Contact forces on a line: energy bounds for ABCD with masses 1 : 2 : 4 : 4

Particles on a continuous line, at zero total momentum, have H = Σpᵢ²/2mᵢ − Σgᵢⱼ δ(xᵢ − xⱼ), with ħ = 1, masses m_A = 1, m_B = 2, m_C = 4 and m_D = 4, and couplings g_AB = 1, g_AC = −1, g_AD = 3, g_BC = 1, g_BD = 1 and g_CD = 1. Bound the bottom E of the spectrum of ABCD, and test its stability.

Bounds given as decimals are rounded outwards (lower ones down, upper ones up), and decimal values of ε down. Percentages come from the printed numbers.

Pairs. If the kinetic energy is shared out as Σaᵢⱼpᵢⱼ², with pᵢⱼ conjugate to xᵢ − xⱼ, each attractive pair contributes at least −g²/4a. With μ the reduced mass, the naive a = 1/(6μ) drops the pairs' overall motion, and Hall and Post's a = (mᵢ + mⱼ)/(2μΣm) does not. Their optimized version also mixes spectators' momenta into each pᵢⱼ (particles are numbered alphabetically). Percentages are gaps to the best upper bound, relative to its size.
The attractive pairs AB, AD, BC, BD and CD get a = (1/4, 5/24, 1/8, 1/8, 1/12) and E ≥ −1 − 54/5 − 2 − 2 − 3 = −94/5 (172%), or a = (9/44, 25/88, 9/44, 9/44, 2/11) and E ≥ −11/9 − 198/25 − 11/9 − 11/9 − 11/8 ≥ −12.962 (87%). With p₁₂ = (p₁ − p₂)/2 − (9/82)p₃ + (1/82)p₄, p₁₄ = (p₁ − p₄)/2 − (7/26)p₂ − (17/52)p₃, p₂₃ = (p₂ − p₃)/2 − (1/30)p₁ − (1/12)p₄, p₂₄ = (p₂ − p₄)/2 − (5/18)p₁ − (4/27)p₃ and p₃₄ = (p₃ − p₄)/2 − (13/44)p₁ − (3/44)p₂, the shares can be a = (0.25012, 0.54890, 0.20449, 0.17845, 0.17220), rounded down, and E ≥ −9.174 (33%).

Orderings. Cut space into the orderings of the particles, and split each contact's g into shares y and y′ for the two orderings that meet there. In one ordering, give the particles numbers u that step up by y from left to right. Completing the squares |∂ᵢΨ + 2mᵢuᵢΨ|², with Σmu shifted to 0, absorbs those shares and leaves the energy ε = −2[Σmu² − (Σmu)²/Σm], so E ≥ min ε. One choice is y = g/2. Another is Barta's, 2mᵢuᵢ = −∂ᵢ ln ψ for ψ = exp(−Σκᵢⱼ|xᵢ − xⱼ|) with κ = μg, and then ε is ψ's local energy. Mirror images are counted together.
Here κ = 2/3 (AB), −4/5 (AC), 12/5 (AD), 4/3 (BC), 4/3 (BD) and 2 (CD).
ordering | ε for y = g/2 | 2mu from ψ | its ε
ABCD | −5 | −34/15, −2, −22/15, 86/15 | −596/75
ABDC | −5 | −34/15, −2, 26/15, 38/15 | −356/75
ACBD | −4 | −34/15, −62/15, 2/3, 86/15 | −8.925
ACDB | −31/11 | −34/15, −62/15, 46/15, 10/3 | −8.658
ADBC | −124/11 | −34/15, −14/15, 2/3, 38/15 | −3.592
ADCB | −103/11 | −34/15, −14/15, −2/15, 10/3 | −5.458
BACD | −15/11 | −10/3, −14/15, −22/15, 86/15 | −7.592
BADC | −223/11 | −10/3, −14/15, 26/15, 38/15 | −4.392
BCAD | −92/11 | −10/3, 2/15, −38/15, 86/15 | −10.098
BDAC | −108/11 | −10/3, −46/15, 58/15, 38/15 | −12.232
CABD | −23/11 | −38/15, −58/15, 2/3, 86/15 | −12.498
CBAD | −295/11 | −38/15, −2/3, −38/15, 86/15 | −8.232
Halving is limited by CBAD, where u = (0, 1/2, 1, 5/2) and E ≥ −2[53/2 − 12²/11] = −295/11 (288%). Barta's choice is limited by CABD, and gives E ≥ −12.498 (81%).

Best shares. Maximizing min ε, with y + y′ ≥ g at each contact, is a convex problem, whose solution is rounded here. The last column compares its multipliers with the orderings' probabilities in the best one-term trial state, each rounded so that they add up to 1.
ordering | y | ε | probability
ABCD | 0.61, 0.37, 0.79 | −7.085 | 0.065 / 0.061
ABDC | 1.03, 0.67, 0.21 | −7.049 | 0.105 / 0.118
ACBD | 0.37, 0.63, 0.53 | −7.067 | 0.048 / 0.047
ACDB | 0.38, 0.84, 0.47 | −7.097 | 0.079 / 0.078
ADBC | 1.52, 0.33, 0.22 | −7.150 | 0.121 / 0.155
ADCB | 1.34, 0.16, 0.78 | −7.078 | 0.123 / 0.131
BACD | 0.39, 0.17, 0.92 | −7.045 | 0.047 / 0.050
BADC | −0.03, 1.25, 0.08 | −7.065 | 0.086 / 0.096
BCAD | 0.8, −1.17, 1.66 | −7.100 | 0.080 / 0.066
BDAC | 0.47, 1.75, −1.38 | −7.151 | 0.109 / 0.075
CABD | −1.37, 1.52, 0.53 | −7.048 | 0.069 / 0.046
CBAD | 0.2, −0.52, 1.48 | −7.079 | 0.068 / 0.077
So E ≥ −7.151, and with six decimals in y, E ≥ −7.090 (2.5%, 0.1 s).

Upper bounds. The state exp(−Σ c × gap between neighbours) is continuous if each rate c depends only on the two groups that the gap separates, and an ordering then has weight Π1/c, as does its mirror image.
Barta's ψ has c = 34/15 (A|BCD), 10/3 (B|ACD), 38/15 (C|ABD), 86/15 (D|ABC), 64/15 (AB|CD), 32/5 (AC|BD) and 16/5 (AD|BC), and the weighted mean of its unrounded ε gives E ≤ −6.664. Rates (2.7, 3.3, 2.8, 5.4, 4.6, 5.9, 3.5) give −6.837, and a sum of six such terms gives −6.916 (5.4 s).

Result. The same method bounds the fragments, whose energies are the break-up thresholds. For the whole cluster, −7.090 ≤ E ≤ −6.916. The thresholds obey E(ABD) ≥ −5.507, E(BC) + E(AD) ≥ −4.267, E(ACD) ≥ −3.949 and E(BCD) ≥ −3.100, and the rest are no lower than the last, so ABCD is stable by at least 1.4.